The saturation field of the spin-1 XXZ chain with single-ion anisotropy

Each site n ∈ ℤ has a spin Sₙ of length 1 (ħ = 1), and

H = H₀ − h Sᶻ_total, with H₀ = Σₙ [SˣₙSˣₙ₊₁ + SʸₙSʸₙ₊₁ + 2 SᶻₙSᶻₙ₊₁ + 0.5 (Sᶻₙ)²].

Bracket h_sat, the least h at which the polarized state is a ground state.

Upper bounds are rounded up, after adding a tiny safety margin.

The polarized state has ⟨H₀⟩ = 2 × 1 + 0.5 × 1 = 2.5 per site. A magnon (one spin lowered by a step) of momentum k costs h + T(k), with T(k) = −4.5 + 2 cos k.

With u = cos k, h + T = h + 2u − 4.5. This is h − 2.5 at k = 0 and h − 6.5 at k = π. Over all k, the largest root in h occurs at k = π. Below it a magnon lowers the energy, so h_sat ≥ h₁ = 6.5, where h + T = 2(u + 1).

For each spin let ν = s − Sᶻ and β = S⁺/√(2s). Then, summing the quadratic form over sites, H = const + β†(h + T)β + V, with

V = Σₙ [2 νₙνₙ₊₁ + (h − 3.5) νₙ(νₙ − 1)/2].

At h = 6.5, with |A|² = A†A, β†(h + T)β = Σₙ [(1/2) |S⁺ₙ + S⁺ₙ₊₁|²]. Every part is nonnegative at h₁, so h_sat = h₁ exactly.

For comparison, H is the sum of the translates of

K = Sˣ₁Sˣ₂ + Sʸ₁Sʸ₂ + 2 Sᶻ₁Sᶻ₂ + (1/4) [(Sᶻ₁)² + (Sᶻ₂)²] − h[(1/2) (Sᶻ₁ + Sᶻ₂)],

whose polarized state lies below all its states with 1, 2, 3 and 4 magnons beyond h ≈ 6.50000, 4.851, 2.167 and 0.000, so h_sat ≤ 6.50001.

With coupling g on (Sᶻₙ)², the cluster S₁…S₄ confirms each h₁ as h_sat to 0.00001:

g | h₁ | reached at
−0.5 | 5.5 | k = π
0.25 | 6.25 | k = π
0.75 | 6.75 | k = π
1 | 7 | k = π
1.5 | 7.5 | k = π
2 | 8 | k = π